Intermediate Hamiltonians for the field of an exponential charge

In the continuum in three dimensions, H = −½∇² + V(r) in atomic units, with V(r) = −1/r + (1/r + 1)e^(−2r). Bound the lowest level E with ℓ = 0 and with ℓ = 1, by splitting off a solvable Coulomb Hamiltonian H₀ and projecting the rest on N functions. Errors, in brackets, are relative to the binding energy.

Bounds are rounded outwards (lower ones down, upper ones up), and the Sturmians' κ and Z in the safe direction. Errors come from the printed numbers.

Write H = H₀ + W with W > 0. By Cauchy–Schwarz, W ≥ Σ|i⟩(B⁻¹)ᵢⱼ⟨j| for any N functions, where Bᵢⱼ = ⟨i|1/W|j⟩. Bazley takes H₀'s lowest eigenstates, so the levels are bounded below by those of an N×N matrix, but capped at the first level of H₀ that is left out. Ritz's upper bound uses ⟨i|W|j⟩ in place of B⁻¹. Integrals and eigenvalues are enclosed in interval arithmetic, and errors are measured from the middle of a validated node count's interval. The tables give that matrix's lowest eigenvalue, the cap, and the resulting bounds.

For ℓ = 0, −0.29272452 < E < −0.29272451, and the next level is between −0.09576 and −0.09575. The base potential −1.05/r leaves W = 0.05/r + (1/r + 1)e^(−2r). H₀'s levels begin −0.55125, −441/3200 and −49/800, and its first two reduced radial functions are r e^(−21r/20) and (1 − 21r/40)r e^(−21r/40). In the first, ⟨1/W⟩ ≈ 12.5560, whose inverse 0.0796432 replaces ⟨W⟩ = 12745761/27568400 ≈ 0.462332. For N = 2, with normalized functions, B ≈ [[12.55600, −12.10644], [−12.10644, 112.2209]] and B⁻¹ ≈ [[0.0888893, 0.00958941], [0.00958941, 0.00994551]].
N | matrix's lowest | cap | lower | Ritz | lower, next level
1 | −0.4716 | −441/3200 | −0.472 (61%) | −0.088 (70%) | −0.1379 (44%)
2 | −0.4626 | −49/800 | −0.463 (58%) | −0.226 (23%) | −0.1276 (33%)
3 | −0.4600 | −441/12800 | −0.460 (57%) | −0.233 (20%) | −0.1269 (33%)
4 | −0.4589 | −0.02205 | −0.459 (57%) | −0.236 (19%) | −0.1266 (32%)
6 | −0.4580 | −9/800 | −0.458 (56%) | −0.238 (19%) | −0.1264 (32%)

The deeper base −5.4/r, tuned for N = 6, has the levels −14.58, −3.645 and −1.62. In its lowest state, ⟨1/W⟩ ≈ 0.0548843, whose inverse 18.2201 replaces ⟨W⟩ = 23105547/819200 ≈ 28.2050. For N = 2, with normalized functions, B ≈ [[0.0548843, −0.0221962], [−0.0221962, 0.241278]] and B⁻¹ ≈ [[18.9242, 1.74092], [1.74092, 4.30475]].
N | matrix's lowest | cap | lower | Ritz | lower, next level
1 | 3.640 | −3.645 | −3.65 (1150%) | 13.7 (4780%) | −3.65 (3710%)
2 | −0.0327 | −1.62 | −1.62 (453%) | 0.191 (165%) | −1.62 (1590%)
3 | −0.28761 | −0.91125 | −0.912 (212%) | −0.266 (9.1%) | −0.912 (852%)
4 | −0.29870 | −0.5832 | −0.584 (99.5%) | −0.2888 (1.3%) | −0.584 (510%)
6 | −0.29878 | −729/2450 | −0.2988 (2.1%) | −0.2890 (1.3%) | −0.298 (211%)
The cap sets the lower bound on E at N = 1, 2, 3 and 4.

Bound Coulomb states are not complete, but the Sturmians Sₙ, which are r e^(−κr) times Laguerre polynomials orthonormal in the weight 1/r, are. With a base −Z/r, they make H₀ + ½κ² diagonal, with entries κ(n + 1) − Z for n = 0, 1, …. Projecting W on Sₙ/r then proves E ≥ −½κ² if that diagonal plus B⁻¹ is positive, and no omitted entry is negative. Any Z ≥ 1 keeps W positive, and Z is taken about as large as the omitted entries allow. The Ritz column uses its own κ, at which −½κ² is its result. For N = 1, κ = 0.7686 and Z = 1.53 give the entries −0.7614 and 0.0072, and B⁻¹ ≈ 0.761442 lifts the first to 0.000042. For N = 2, κ = 0.76547 and Z = 2.2 give the entries −1.43453, −0.66906 and 0.09641. Then B ≈ [[0.68604471, −0.091492084], [−0.091492084, 0.73659419]], and the sum [[0.04765302, 0.1841014], [0.1841014, 0.7114068]] has determinant 7.4×10⁻⁶.
N | κ | Z | lower | Sturmian Ritz | time
1 | 0.7686 | 1.53 | −0.2954 (0.91%) | −0.260 (11%) | 40 ms
2 | 0.76547 | 2.2 | −0.29298 (0.087%) | −0.2907 (0.69%) | 0.1 s
3 | 0.765167 | 3 | −0.292741 (0.0056%) | −0.29257 (0.053%) | 0.2 s
4 | 0.765154 | 3.8 | −0.2927304 (0.0020%) | −0.292711 (0.0046%) | 0.3 s
6 | 0.7651479 | 5.3 | −0.2927257 (0.00040%) | −0.2927168 (0.0026%) | 0.4 s
From below, one Sturmian beats the best result with six bound states.

For ℓ = 1, −0.119238801 < E < −0.119238800, and the next level is between −0.05370 and −0.05369. With the base −1.05/r, H₀'s levels begin −441/3200, −49/800 and −441/12800, and its first two reduced radial functions are r²e^(−21r/40) and (1 − 7r/40)r²e^(−7r/20). In the first, ⟨1/W⟩ ≈ 90.2687, whose inverse 0.0110780 replaces ⟨W⟩ ≈ 0.0216477. For N = 2, with normalized functions, B ≈ [[90.2687, −36.1571], [−36.1571, 236.850]] and B⁻¹ ≈ [[0.0117995, 0.00180130], [0.00180130, 0.00449706]].
N | matrix's lowest | cap | lower | Ritz | lower, next level
1 | −0.12673 | −49/800 | −0.1268 (6.3%) | −0.1161 (2.6%) | −0.0613 (14%)
2 | −0.12606 | −441/12800 | −0.1261 (5.8%) | −0.1171 (1.8%) | −0.0568 (5.8%)
3 | −0.12584 | −0.02205 | −0.1259 (5.6%) | −0.1173 (1.6%) | −0.0565 (5.2%)
4 | −0.12573 | −49/3200 | −0.1258 (5.5%) | −0.1174 (1.5%) | −0.0564 (5.0%)
6 | −0.12564 | −441/51200 | −0.1257 (5.4%) | −0.1175 (1.5%) | −0.0563 (4.9%)

The deeper base −3.9/r, tuned for N = 6, has the levels −1.90125, −0.845 and −0.4753125. In its lowest state, ⟨1/W⟩ ≈ 0.418603, whose inverse 2.38890 replaces ⟨W⟩ ≈ 3.13985. For N = 2, with normalized functions, B ≈ [[0.418603, −0.161808], [−0.161808, 1.09919]] and B⁻¹ ≈ [[2.53303, 0.372879], [0.372879, 0.964651]].
N | matrix's lowest | cap | lower | Ritz | lower, next level
1 | 0.4877 | −0.845 | −0.845 (609%) | 1.24 (1140%) | −0.845 (1470%)
2 | −0.0766 | −0.4753125 | −0.476 (299%) | −0.052 (56%) | −0.476 (786%)
3 | −0.11761 | −0.3042 | −0.305 (156%) | −0.1160 (2.7%) | −0.305 (468%)
4 | −0.1193181 | −0.21125 | −0.212 (78%) | −0.11911 (0.11%) | −0.212 (295%)
6 | −0.1193286 | −0.118828 | −0.119329 (0.076%) | −0.119140 (0.083%) | −0.1189 (121%)
The cap sets the lower bound on E at N = 1, 2, 3 and 4.

With Sturmians, the entries are κ(n + 2) − Z. For N = 1, κ = 0.4893 and Z = 1.46 give the entries −0.4814 and 0.0079, and B⁻¹ ≈ 0.481421 lifts the first to 0.000021. For N = 2, κ = 0.48858 and Z = 1.95 give the entries −0.97284, −0.48426 and 0.00432. Then B ≈ [[1.0269876, −0.030988953], [−0.030988953, 1.0118122]], and the sum [[0.00178230, 0.0298499], [0.0298499, 0.504980]] has determinant 9.0×10⁻⁶.
N | κ | Z | lower | Sturmian Ritz | time
1 | 0.4893 | 1.46 | −0.11971 (0.40%) | −0.11834 (0.75%) | 70 ms
2 | 0.48858 | 1.95 | −0.11936 (0.10%) | −0.11887 (0.31%) | 0.2 s
3 | 0.488417 | 2.4 | −0.119276 (0.031%) | −0.11907 (0.14%) | 0.3 s
4 | 0.488363 | 2.9 | −0.119250 (0.0094%) | −0.119169 (0.059%) | 0.4 s
6 | 0.4883432 | 3.9 | −0.11923955 (0.00063%) | −0.1192291 (0.0081%) | 0.6 s
From below, three Sturmians beat the best result with six bound states.